Stability against breakup of charges (+3, −2, −4, +3) of masses (∞, 5, 1.5, 1) in a plane

Four point charges move in a continuous plane, with H = Σ pᵢ²/2mᵢ + Σᵢ<ⱼ qᵢqⱼ/rᵢⱼ and ħ = 1. Particles 1 to 4 have charges +3, −2, −4, +3 and masses ∞, 5, 1.5, 1. E is the bottom of the spectrum. Labels such as 12 name groups of particles. Is there a bound state, and by how much?

All bounds are rounded outwards (lower ones down, upper ones up). Percentages come from the printed numbers and, except the first trial function's, are rounded down.

By the HVZ theorem the continuum starts at the lowest breakup into two fragments. A trial energy proves binding only against lower bounds on those. A fragment with no attraction counts as 0, and a pair with attraction −g/r and ν = 1/mᵢ + 1/mⱼ has −2g²/ν. Triples are bounded below by a verified local energy (Barta) or by their pairs. Upper bounds come from Gaussians or from their own breakups. Rounded outwards:
12: g = 6, ν = 0.2, energy −360
13: g = 12, ν = 2/3, energy −432
24: g = 6, ν = 1.2, energy −60
34: g = 12, ν = 5/3, energy −172.8
123: [−468.53, −465.24], at least 7.6% below its pair 13
124: [−360.54, −360.00], not shown to be below its pair 12
134: [−457.41, −454.91], at least 5.3% below its pair 13
234: [−173.05, −172.80], not shown to be below its pair 34

The breakups are:
fragments | their charges | energy
12 + 34 | +1, −1 | −532.8
13 + 24 | −1, +1 | −492
123 + 4 | −3, +3 | [−468.53, −465.24]
134 + 2 | +2, −2 | [−457.41, −454.91]
124 + 3 | +4, −4 | [−360.54, −360.00]
234 + 1 | −3, +3 | [−173.05, −172.80]
14 + 23 | +6, −6 | 0
The lowest is 12 + 34. If the lowest breakup has oppositely charged fragments, their 1/r tail binds them. Here every breakup is of that type. So the system is bound whatever a trial function gives.

A first trial function is exp(−Σ aᵢⱼrᵢⱼ²), with a₁₂ = 1400, a₁₃ = 10, a₂₄ = 3.6, a₃₄ = 78 and the rest zero. Its kinetic energy is Σaν ≈ (1400 × 0.2 + 10 × 2/3 + 3.6 × 1.2 + 78 × 5/3) ≈ 421. Each ⟨1/r⟩ is √(2π/Ω), where Ω is the pair's resistance in a network of conductances aᵢⱼ: Ω₁₂ = 7.130×10⁻⁴, Ω₁₃ = 0.07444, Ω₁₄ = 0.08029, Ω₂₃ = 0.07479, Ω₂₄ = 0.08059, Ω₃₄ = 0.01240. The potential energy is −6 × 93.87 − 12 × 9.187 + 9 × 8.846 + 8 × 9.166 − 6 × 8.830 − 12 × 22.51 ≈ −844. The total, about −423, is 21% short of −532.80.

Sums of such Gaussians, with every aᵢⱼ locally optimized as a random search adds terms, under a growing cap on their widths, give in ball arithmetic the upper bounds U. Margins are relative, and rounded down.
Gaussians | U | margin below −532.80 | seconds
1 | −422 | −20.8% | 0.02
3 | −509 | −4.47% | 0.05
8 | −567 | 6.41% | 0.2
20 | −587.72 | 10.3% | 0.6
60 | −593.54 | 11.4% | 1.6
200 | −594.22 | 11.5% | 7.2
With one Gaussian, this search's gain over the function above is lost in the rounding.

U first passes −532.80 with eight Gaussians. The system is bound, by at least 61.4. A separate splitting of H into triples gives E ≥ −656.8, so the binding energy is at most 124.

In the last trial state (⟨1/r⟩ is rounded so as to raise the energy, and ⟨r⟩ is uncertified):
pairs | qᵢqⱼ | ⟨1/r⟩ | ⟨r⟩ | ⟨r⟩ of the pair alone
12 | −6 | 100.50 | 0.0221 | 0.0167
13 | −12 | 47.248 | 0.0476 | 0.0278
14 | +9 | 19.520 | 0.0830 | –
23 | +8 | 29.896 | 0.0569 | –
24 | −6 | 20.413 | 0.0848 | 0.100
34 | −12 | 25.899 | 0.0759 | 0.0694